Weighted Anderson clusters for the spin-(½, ½, ½, ½, ½, 3/2) Heisenberg para-phenylene chain

Each cell n ∈ ℤ has spins aₙ, bₙ, cₙ, dₙ, fₙ and gₙ of lengths ½, ½, ½, ½, ½ and 3/2 (ħ = 1), and

H = Σₙ [aₙ·bₙ + aₙ·cₙ + bₙ·dₙ + cₙ·fₙ + dₙ·gₙ + fₙ·gₙ + gₙ·aₙ₊₁].

Bound the ground-state energy per cell, e, by sharing each coupling among its copies in a finite cluster, equally and then optimally.

Gaps and percentage ranges come from the printed, rounded bounds, and the ranges are rounded outwards (lower ends down, upper ends up).

If the translates of K add up to H, then e is at least K's lowest level. All bounds are verified and rounded outwards. On the consecutive sites g₁, a₂, b₂, c₂, d₂, f₂, g₂ (written g₁…g₂), equal shares give

K = a₂·b₂ + a₂·c₂ + b₂·d₂ + c₂·f₂ + d₂·g₂ + f₂·g₂ + g₁·a₂.

The lowest sectors of K begin at −4.058 for total spin ½ (20 multiplets), −4.390 for 3/2 (29), −4.664 for 5/2 (26) and −2.679 for 7/2 (16). So e ≥ −4.664.

On g₁…a₃, equal shares give

K = a₂·b₂ + a₂·c₂ + b₂·d₂ + c₂·f₂ + d₂·g₂ + f₂·g₂ + (1/2) (g₁·a₂ + g₂·a₃).

The lowest sectors of K begin at −3.902 for total spin 0 (20 multiplets), −4.443 for 1 (49), −4.7294 for 2 (55) and −3.962 for 3 (42). So e ≥ −4.730.

The lowest multiplet has ⟨g₁·a₂⟩ = −0.84 and ⟨g₂·a₃⟩ = −1.21. To first order, moving part of a positive coupling to a copy with a higher mean raises the level. Optimizing and rounding gives

K = a₂·b₂ + a₂·c₂ + b₂·d₂ + c₂·f₂ + d₂·g₂ + f₂·g₂ + 0.9 g₁·a₂ + 0.1 g₂·a₃.

The lowest sectors of K begin at −3.997 for total spin 0, −4.343 for 1, −4.6512 for 2 and −4.502 for 3. So e ≥ −4.652.

Matrix-product states of bond dimension χ give e ≤ −4.232 (χ = 2), −4.555 (χ = 4), −4.566 (χ = 8) and −4.567 (χ = 16 to 48). For 12 of the 24 clusters tried, picked by their results, the table has the lower bound with equal shares, that level's total spin, and the bound with optimized shares. A gap is the distance to −4.567 as a fraction of |e| ≈ 4.567.

cluster | spins | states | equal shares | total spin | gap | optimized | gap | time
g₁…g₂ | 7 | 512 | −4.664 | 5/2 | 2.1% | −4.664 | 2.1% | 0.02 s
a₁…b₂ | 8 | 512 | −4.933 | 1 | 8.0% | −4.929 | 7.9% | 0.04 s
b₁…c₂ | 8 | 512 | −4.630 | 2 | 1.4% | −4.630 | 1.4% | 0.02 s
c₁…d₂ | 8 | 512 | −4.980 | 1 | 9.0% | −4.980 | 9.0% | 0.02 s
d₁…f₂ | 8 | 512 | −5.428 | 0 | 19% | −5.428 | 19% | 0.02 s
f₁…g₂ | 8 | 1024 | −4.724 | 2 | 3.4% | −4.659 | 2.0% | 0.05 s
g₁…a₃ | 8 | 1024 | −4.730 | 2 | 3.6% | −4.652 | 1.9% | 0.05 s
a₁…c₂ | 9 | 1024 | −4.742 | 3/2 | 3.8% | −4.629 | 1.4% | 0.05 s
b₁…f₂ | 10 | 2048 | −4.845 | 1 | 6.1% | −4.627 | 1.3% | 0.1 s
g₁…c₃ | 10 | 4096 | −4.622 | 3 | 1.2% | −4.611 | 0.96% | 0.2 s
b₁…g₂ | 11 | 8192 | −4.614 | 5/2 | 1.0% | −4.599 | 0.70% | 0.4 s
b₁…a₃ | 12 | 16384 | −4.742 | 2 | 3.8% | −4.597 | 0.66% | 0.6 s

So −4.597 ≤ e ≤ −4.567. The lower bound comes from the row b₁…a₃, whose shares are listed below. The cluster d₁…f₂, which cuts b₁·d₁, c₁·f₁ on the left and d₂·g₂, f₂·g₂ on the right, leaves an optimized gap of 0.861, which is 14 times the 0.063 of b₁…c₂, which cuts a₁·b₁, a₁·c₁ on the left and b₂·d₂, c₂·f₂ on the right. On b₁…f₂ optimizing gains 0.218. With the rest kept equal, reweighting bₙ·dₙ alone recovers 54% of the unrounded gain; cₙ·fₙ alone, 54% (separate gains need not add up).

On b₁…a₃, the rounded shares below, listed from left to right, prove e ≥ −4.597. At the optimum, some state of the lowest level gives all copies of a term one mean. The means are uncertified.

term | copies' means at equal shares | new shares | common mean at the optimum | trial state
aₙ·bₙ | −0.43 | 1 | −0.336 | −0.324
aₙ·cₙ | −0.43 | 1 | −0.336 | −0.324
bₙ·dₙ | −0.40, −0.28 | 0.56, 0.44 | −0.359 | −0.351
cₙ·fₙ | −0.40, −0.28 | 0.56, 0.44 | −0.359 | −0.351
dₙ·gₙ | −1.07, −1.14 | 0.68, 0.32 | −1.098 | −1.101
fₙ·gₙ | −1.07, −1.14 | 0.68, 0.32 | −1.098 | −1.101
gₙ·aₙ₊₁ | −0.75, −1.24 | 0.97, 0.03 | −1.009 | −1.015

The classical energy is −3.25, so fluctuations deepen it by 40.5 to 41.5%. Linear spin-wave theory gives −4.5054, above [−4.597, −4.567].

With coupling J on gₙ·aₙ₊₁, the cluster g₁…a₃ has these rounded best shares. The upper bounds use χ ≤ 16.

J | equal-share bound | shares of gₙ·aₙ₊₁ | e ≥ | e ≤
0.25 | −4.042 | 0.25, 0 | −3.981 | −3.954
0.5 | −4.250 | 0.5, 0 | −4.170 | −4.114
1.5 | −5.265 | 1.25, 0.25 | −5.200 | −5.105
2 | −5.831 | 5/3, 1/3 | −5.777 | −5.680